Bose–Hubbard model on the simple orthorhombic lattice at filling 2/3

Each site of the infinite simple orthorhombic lattice holds any number of bosons, n = b†b. A site has 2 a-axis bonds, 2 b-axis bonds and 2 c-axis bonds.
H = −Σ_a-axis K_ij − ¼ Σ_b-axis K_ij − 2 Σ_c-axis K_ij + Σ u_i, with K_ij = b_i†b_j + h.c. and u = (5/2)n(n − 1).
Bound e, the lowest energy per site at mean density ⟨n⟩ = 2/3.

Bounds and percentage ranges are rounded outwards (lower ends down, upper ends up). Gaps and other percentages come from the printed numbers.

Anderson's bound writes H as a sum of overlapping cluster Hamiltonians h, each at least its lowest level. A chemical potential handles the density: replacing u by v = u + 4.24n shifts e by 212/75. Each h conserves N = Σ n, so small N can be diagonalized (levels at or near the minimum are rounded down, to certified floors). For the tail of large N, h is bounded by a sum of one-site floors, since ±K_ij ≤ n_i + n_j.
An a-axis bond has h = −K₁₂ + (2/13)(v₁ + v₂). On |1, 1⟩, |2, 0⟩ (symmetrized) it is [424/325, −2; −2, 674/325]. For N = 0…2 the lowest levels are 0, −0.3477, −0.3475. For whole n the floor is (5/13)n² − (238/325)n ≥ 0.42n − 499/650 on each end, so h ≥ 0.42N − 499/325, which is at least −0.2754 from N = 3 on.
A b-axis bond has 1/4 times the h of an a-axis bond.
A c-axis bond has 2 times the h of an a-axis bond.
So e ≥ −212/75 − 0.3477 − 0.087 − 0.6954 ≥ −3.957.

For the star of bonds around a site, let h be 0.56u + 2.01n at the centre, plus the mean of 0.14u + 0.63n − K over its 2 a-axis neighbours, plus the mean of 0.03u + 0.16n − 0.25K over its 2 b-axis neighbours, plus the mean of 0.27u + 1.35n − 2K over its 2 c-axis neighbours. For N = 0…7 the lowest levels are 0, −0.459, −0.712, −0.836, −0.8823, −0.8816, −0.845, −0.775, and none is below −0.673 from there to N = 16. For whole n the floor is 1.4n² − 2.64n ≥ 0.3n − 1.54 on the centre, 0.175n² − 0.36n ≥ 0.3n − 0.62 on each of 2 tips, 0.0375n² − 0.0825n ≥ 0.3n − 0.975 on each of 2 tips and 0.3375n² − 0.6625n ≥ 0.3n − 0.625 on each of 2 tips, so h ≥ 0.3N − 5.98, which is at least −0.88 from N = 17 on. The stars add up to H with u replaced by u + 4.15n, so e ≥ −83/30 − 0.8823 ≥ −3.649.

Trial states bound e from above. The best Gutzwiller product of one-site states that was found has probabilities P(0), P(1), … ≈ 0.456, 0.431, 0.103, 0.010, <0.001, … with |⟨b⟩| = 0.80. From its unrounded amplitudes, on-site energy 0.67 and hopping −4.153 give e ≤ −3.483. Products of clusters of 2 sites, holding 1/2 of the c-axis bonds, give −3.496. Those of 4 sites, holding 3/4 of the c-axis bonds, give −3.505.

In the table, a cluster's bonds first have equal weights within a class, each with its share of its ends. Then each u, n and bond gets its own weight. The chemical potential is optimized for every entry. Sectors up to the listed N are certified one by one, on symmetric states, which hold the lowest level by Perron–Frobenius. Gaps from the reweighted bounds to −3.505 are relative to T = 4.15, the size of the hopping energy in the cluster product.
clusters | sites | N ≤ | states in the largest sector | e ≥ (equal) | e ≥ (reweighted) | gap | seconds
bonds | 2, 2, 2 | 24 | 13 | −3.957 | −3.957 | 11% | 0.3
4-rings | 4, 4, 4 | 7 | 30 | −3.782 | −3.746 | 5.8% | 0.2
stars | 7 | 16 | 14223 | −3.652 | −3.649 | 3.5% | 6

Once averaged over the lattice's symmetries, a state has the same ⟨n⟩, ⟨u⟩ and ⟨K⟩ throughout each class, and reweighting exploits that. The optimum of the equally weighted stars has these uncertified averages:
part | averages | its best share of the class's u or K
α: 1 site of degree 6 | ⟨n⟩ = 0.68, ⟨u⟩ = 0.58 | 0.56
β: 2 sites of degree 1 | ⟨n⟩ = 0.65, ⟨u⟩ = 0.49 | 0.14
γ: 2 sites of degree 1 | ⟨n⟩ = 0.56, ⟨u⟩ = 0.35 | 0.03
δ: 2 sites of degree 1 | ⟨n⟩ = 0.68, ⟨u⟩ = 0.53 | 0.27
2 a-axis bonds α–β | ⟨K⟩ = 1.27 | 1.00
2 b-axis bonds α–γ | ⟨K⟩ = 1.14 | 1.00
2 c-axis bonds α–δ | ⟨K⟩ = 1.32 | 1.00
After reweighting, ⟨u⟩ = 0.54 on sites, ⟨K⟩ = 1.28 on a-axis bonds, ⟨K⟩ = 1.23 on b-axis bonds and ⟨K⟩ = 1.30 on c-axis bonds. Leaving the weights of n or of u unoptimized gives −3.649 or −3.650. With all weights free, also making equivalent sites agree on every P(n) up to n = 4 adds nothing visible. Thus −3.649 ≤ e ≤ −3.505, and the Gutzwiller bound is too high by 0.53% to 4.0% of T.

With the hopping scaled by s, using reweighted 4-rings:
s | e ≥ | Gutzwiller e ≤ | its largest |⟨b⟩|
1/4 | −0.716 | −0.571 | 0.70
1/2 | −1.674 | −1.464 | 0.77
3/4 | −2.698 | −2.455 | 0.79
5/4 | −4.806 | −4.528 | 0.80
3/2 | −5.873 | −5.584 | 0.81
2 | −8.017 | −7.712 | 0.81
As e is concave in s, the true hopping energy at s = 1 is at least (−8.017 + 3.505)/1 = −4.512 and at most (−3.505 + 0.716)/0.75 < −3.718.